A lower bound worked in full for H₂NAlH with its H1–N–Al–H3 dihedral at 90°, (3e, 3o)

The model geometry is planar Cs, with these bond lengths in Å: Al–N 1.78; N–H1 1.01; N–H2 1.01; Al–H3 1.61. Angles: H1–N–Al 125°, H2–N–Al 124°, H3–Al–N 116°. Dihedral: H1–N–Al–H3 180°. From there the two halves turn rigidly about Al–N, until the dihedral H1–N–Al–H3 is 90°. H is the Coulomb Hamiltonian of 3 electrons in the 3 natural orbitals of a doublet CASSCF/def2-SVP solution, with 10 inner orbitals kept full.

Orbitals (main atomic weights; outer means beyond the valence shells):
1: on N; N 2p 68%, N 2s 13%
2: on Al; Al 3p 48%, Al 3s 36%
3: partly outer

With E_pq = Σ_σ a†_pσ a_qσ, and leaving out the constant energy of the nuclei and inner orbitals, H = Σ h_pq E_pq + ½ Σ (pq|rs)(E_pq E_rs − δ_qr E_ps). The integrals below, rounded to whole millihartrees (mEh), define this finite model, whose lower bounds say nothing about the continuum. Those not related to them by permutation symmetry are zero.
h₁₁ = −1417, h₂₂ = −771, h₃₃ = −435, h₁₂ = 72, h₁₃ = 144, h₂₃ = −128
(11|11) = 637, (22|22) = 354, (33|33) = 580, (11|22) = 260, (11|33) = 591, (22|33) = 272
(12|12) = 31, (13|13) = 144, (23|23) = 31
(11|12) = −88, (11|13) = −153, (11|23) = 92, (12|13) = 52, (12|22) = 22, (12|23) = −21, (12|33) = −74, (13|22) = −1, (13|23) = −39, (13|33) = −151, (22|23) = −12, (23|33) = 87

Enclose its lowest doublet energy E by a trial state and a certificate short enough to check.

Energy bounds are rounded outwards (lower ones down, upper ones up), and floors on eigenvalues and the certificate's constant are rounded down. Gaps come from the printed energies.

The determinant Φ with occupations |210⟩ has E₀ = 2h₁₁ + h₂₂ + (11|11) + 2(11|22) − (12|12) = −2479. These orthogonal functions have its spin:
E₃₁²Φ/2, with coupling to Φ (13|13) = 144, lies −2h₁₁ + 2h₃₃ − (11|11) + (33|33) − 2(11|22) + 2(22|33) + (12|12) − (23|23) = 1931 above it
E₂₁E₃₁Φ, with coupling to Φ (12|13) = 52, lies −2h₁₁ + h₂₂ + h₃₃ − (11|11) + (22|22) − 2(11|22) + 2(22|33) + (12|12) − (23|23) = 1369 above it
E₃₁E₃₂Φ, with coupling to Φ (13|23) = −39
E₂₁E₃₂Φ, with squared norm 2 and coupling to Φ −h₁₃ − (11|13) + 2(12|23) − (13|22) = −32
On Φ and these, H − E₀ has the lower triangle [0; 144, 1931; 52, −53, 1369; −39, 37, 21, 1810; −32, 29, −79, 103, 1845]. The coefficients 1, −0.08, −0.04, 0.02, 0.02 give E ≤ −2479 − 14.4044/1.0092 ≤ −2493.27. Full CI, which is numerically exact, gives E ≤ −2493.543, so the correlation energy E₀ − E is 14.543 mEh.

On 3 electrons, H is a sum over pairs of K = (h + h′)/2 + v, where h and h′ act on the pair's two electrons and v is their repulsion. A doublet has on average 1.5 singlet and 1.5 triplet pairs. Each costs at least K's lowest eigenvalue for its spin (the D condition). The normalized pair 11 has 2×(−1417)/2 + 637 = −780.0, and 12 has (−1417 − 771)/2 + 260 ± 31. Here are K's blocks, as rounded lower triangles, each with a floor on its eigenvalues that was proved by exact elimination.
Singlet 11, 12, 13, 22, 23, 33: [−780.0; −73.5, −803.0; −114.6, 80.0, −191.0; 31.0, 82.0, −29.7, −417.0; 73.5, 50.0, −77.0, −107.5, −300.0; 144.0, −55.2, −111.7, 31.0, 32.5, 145.0] ≥ −900.5
Triplet 12, 13, 23: [−865.0; −24.0, −479.0; −92.0, 1.0, −362.0] ≥ −882.7
So E ≥ −1.5×900.5 − 1.5×882.7 = −2674.8, a gap of 1246% of the correlation energy.

Holes give the Q condition. The full shell has the Fock elements F₁₁ = −1417 + 637 + 2×260 − 31 + 2×591 − 144 = 747, F₂₂ = −771 + 354 + 2×260 − 31 + 2×272 − 31 = 585, F₃₃ = −435 + 580 + 2×591 − 144 + 2×272 − 31 = 1696, F₁₂ = −103, F₁₃ = −141 and F₂₃ = 79, and the energy tr(h + F) = 405. Its 3 holes have −F for h and the same repulsion, and form 1.5 singlet and 1.5 triplet pairs.
Singlet 11, 12, 13, 22, 23, 33: [−110.0; −51.6, −375.0; −116.7, 104.5, −486.5; 31.0, 103.9, −29.7, −231.0; 73.5, 48.5, −61.5, −72.8, −837.5; 144.0, −55.2, −113.8, 31.0, 67.2, −1116.0] ≥ −1162.3
Triplet 12, 13, 23: [−437.0; 0.5, −774.5; −90.5, 16.5, −899.5] ≥ −918.5
So E ≥ 405 − 1.5×1162.3 − 1.5×918.5 = −2716.2, a gap of 1531%.

Subtracting squares first does better. Let γ_pq = ⟨E_pq⟩ and Γ_pq,rs = Σ_στ ⟨a†_pσ a†_qτ a_sτ a_rσ⟩ = Γ_qp,sr = Γ_rs,pq in a real state, so that ⟨H⟩ = Σ h_pq γ_pq + ½ Σ (pr|qs) Γ_pq,rs. ‖B‖² is ⟨B†B⟩ summed over any spin components, P†_pq = a†_p↑a†_q↓ + a†_q↑a†_p↓ (one term if p = q), and σ_pq = a†_p σ a_q with Pauli's matrices.
s₁ = ‖P†₁₁ − 0.42P†₁₂ + 0.09P†₃₃ + 0.07P†₂₃‖² = 1.3707 − 1.1764γ₁₁ − 0.1813γ₂₂ − 0.013γ₃₃ + 0.84γ₁₂ + 0.0588γ₁₃ − 0.0126γ₂₃ + 0.5Γ₁₁,₁₁ + 0.1764Γ₁₂,₁₂ + 0.1764Γ₁₂,₂₁ + 0.0049Γ₂₃,₂₃ + 0.0049Γ₂₃,₃₂ + 0.00405Γ₃₃,₃₃ − 0.84Γ₁₁,₁₂ + 0.14Γ₁₁,₂₃ + 0.09Γ₁₁,₃₃ − 0.0588Γ₁₂,₂₃ − 0.0588Γ₁₂,₃₂ − 0.0756Γ₁₂,₃₃ + 0.0126Γ₂₃,₃₃
s₂ = ‖P†₁₁ − 0.89P†₁₃ + 0.09P†₃₃ + 0.04P†₂₃‖² = 2.5955 − 1.7921γ₁₁ − 0.0016γ₂₂ − 0.8018γ₃₃ + 0.0712γ₁₂ + 1.9402γ₁₃ − 0.0072γ₂₃ + 0.5Γ₁₁,₁₁ + 0.7921Γ₁₃,₁₃ + 0.7921Γ₁₃,₃₁ + 0.0016Γ₂₃,₂₃ + 0.0016Γ₂₃,₃₂ + 0.00405Γ₃₃,₃₃ − 1.78Γ₁₁,₁₃ + 0.08Γ₁₁,₂₃ + 0.09Γ₁₁,₃₃ − 0.0712Γ₁₃,₂₃ − 0.0712Γ₁₃,₃₂ − 0.1602Γ₁₃,₃₃ + 0.0072Γ₂₃,₃₃
s₃ = ‖P†₁₃ + 0.35P†₁₂‖² = 2.245 − 1.1225γ₁₁ − 0.1225γ₂₂ − γ₃₃ − 0.7γ₂₃ + 0.1225Γ₁₂,₁₂ + 0.1225Γ₁₂,₂₁ + Γ₁₃,₁₃ + Γ₁₃,₃₁ + 0.7Γ₁₂,₁₃ + 0.7Γ₁₂,₃₁
s₄ = ‖P†₂₂ + 0.27P†₁₁‖² = 1.0729 − 0.0729γ₁₁ − γ₂₂ + 0.03645Γ₁₁,₁₁ + 0.5Γ₂₂,₂₂ + 0.27Γ₁₁,₂₂
s₅ = ‖σ₁₃ − 0.08σ₃₁ − 0.04σ₂₁ + 0.03σ₂₂‖² = 0.024γ₁₁ + 0.0027γ₂₂ + 3γ₃₃ − 0.0072γ₁₂ − 0.0032Γ₁₂,₁₂ − 0.0016Γ₁₂,₂₁ − 2.0128Γ₁₃,₁₃ − 1.0064Γ₁₃,₃₁ − 0.0027Γ₂₂,₂₂ + 0.24Γ₁₁,₂₃ + 0.48Γ₁₁,₃₃ − 0.0128Γ₁₂,₁₃ + 0.0072Γ₁₂,₂₂ − 0.1104Γ₁₂,₂₃ − 0.0064Γ₁₂,₃₁ − 0.0552Γ₁₂,₃₂
s₆ = ‖σ₃₃ + 0.54σ₂₃‖² = 3.8748γ₃₃ − 0.5832Γ₂₃,₂₃ − 0.2916Γ₂₃,₃₂ − 3Γ₃₃,₃₃ − 3.24Γ₂₃,₃₃

In ⟨H⟩ − 249s₁ − 176s₂ − 137.4s₃ − 122.2s₄ − 91.7s₅ − 66.2s₆, these coefficients change:
constant: −1.3707×249 − 2.5955×176 − 2.245×137.4 − 1.0729×122.2 ≥ −1237.69
γ₁₁: −1417 + 1.1764×249 + 1.7921×176 + 1.1225×137.4 + 0.0729×122.2 − 0.024×91.7 ≈ −647.73
γ₂₂: −771 + 0.1813×249 + 0.0016×176 + 0.1225×137.4 + 122.2 − 0.0027×91.7 ≈ −586.79
γ₃₃: −435 + 0.013×249 + 0.8018×176 + 137.4 − 3×91.7 − 3.8748×66.2 ≈ −684.86
γ₁₂: 144 − 0.84×249 − 0.0712×176 + 0.0072×91.7 ≈ −77.03
γ₁₃: 288 − 0.0588×249 − 1.9402×176 ≈ −68.12
γ₂₃: −256 + 0.0126×249 + 0.0072×176 + 0.7×137.4 ≈ −155.42
Γ₁₁,₁₁: 318.5 − 0.5×249 − 0.5×176 − 0.03645×122.2 ≈ 101.55
Γ₁₂,₁₂: 260 − 0.1764×249 − 0.1225×137.4 + 0.0032×91.7 ≈ 199.54
Γ₁₂,₂₁: 31 − 0.1764×249 − 0.1225×137.4 + 0.0016×91.7 ≈ −29.61
Γ₁₃,₁₃: 591 − 0.7921×176 − 137.4 + 2.0128×91.7 ≈ 498.76
Γ₁₃,₃₁: 144 − 0.7921×176 − 137.4 + 1.0064×91.7 ≈ −40.52
Γ₂₂,₂₂: 177 − 0.5×122.2 + 0.0027×91.7 ≈ 116.15
Γ₂₃,₂₃: 272 − 0.0049×249 − 0.0016×176 + 0.5832×66.2 ≈ 309.11
Γ₂₃,₃₂: 31 − 0.0049×249 − 0.0016×176 + 0.2916×66.2 ≈ 48.8
Γ₃₃,₃₃: 290 − 0.00405×249 − 0.00405×176 + 3×66.2 ≈ 486.88
Γ₁₁,₁₂: −176 + 0.84×249 = 33.16
Γ₁₁,₁₃: −306 + 1.78×176 = 7.28
Γ₁₁,₂₂: 31 − 0.27×122.2 ≈ −1.99
Γ₁₁,₂₃: 104 − 0.14×249 − 0.08×176 − 0.24×91.7 ≈ 33.05
Γ₁₁,₃₃: 144 − 0.09×249 − 0.09×176 − 0.48×91.7 ≈ 61.73
Γ₁₂,₁₃: 184 − 0.7×137.4 + 0.0128×91.7 ≈ 88.99
Γ₁₂,₂₂: 44 − 0.0072×91.7 ≈ 43.34
Γ₁₂,₂₃: −42 + 0.0588×249 + 0.1104×91.7 ≈ −17.24
Γ₁₂,₃₁: 104 − 0.7×137.4 + 0.0064×91.7 ≈ 8.41
Γ₁₂,₃₂: −2 + 0.0588×249 + 0.0552×91.7 ≈ 17.7
Γ₁₂,₃₃: −78 + 0.0756×249 ≈ −59.18
Γ₁₃,₂₃: −148 + 0.0712×176 ≈ −135.47
Γ₁₃,₃₂: −78 + 0.0712×176 ≈ −65.47
Γ₁₃,₃₃: −302 + 0.1602×176 ≈ −273.8
Γ₂₃,₃₃: 174 − 0.0126×249 − 0.0072×176 + 3.24×66.2 ≈ 384.08
Sharing each, unrounded, among its equal moments gives new integrals, and a new K.
Singlet 11, 12, 13, 22, 23, 33: [−444.64; −3.79, −447.33; −18.94, 9.85, −208.05; −1.99, 3.41, −29.70, −354.50; 23.37, −16.80, −119.73, −71.92, −277.92; 61.73, −41.84, −217.69, 31.00, 216.64, 288.90] ≥ −450.09
Triplet 12, 13, 23: [−388.11; 1.44, −127.01; −0.44, −54.26, −375.52] ≥ −388.14
So E ≥ −1237.69 − 1.5×450.09 − 1.5×388.14 ≥ −2495.04, a gap of 10%, and with the short trial state −2495.04 ≤ E ≤ −2493.27.

What each square buys, with the weights optimized afresh each time:
square | E ≥ with those up to it | E ≥ with all but it
s₁ | −2574.9 | −2598.2
s₂ | −2535.1 | −2561.0
s₃ | −2512.2 | −2527.6
s₄ | −2502.2 | −2508.6
s₅ | −2496.4 | −2497.7
s₆ | −2495.0 | −2496.4

A semidefinite program over all squares of aa, a†a† and a†a (DQG) certifies −2493.605 (a gap of 0.43%, in 0.03 s). Adding T1 and T2′, the sums of two squares of cubic operators whose three-electron terms cancel, gives −2493.544 (exact but for rounding).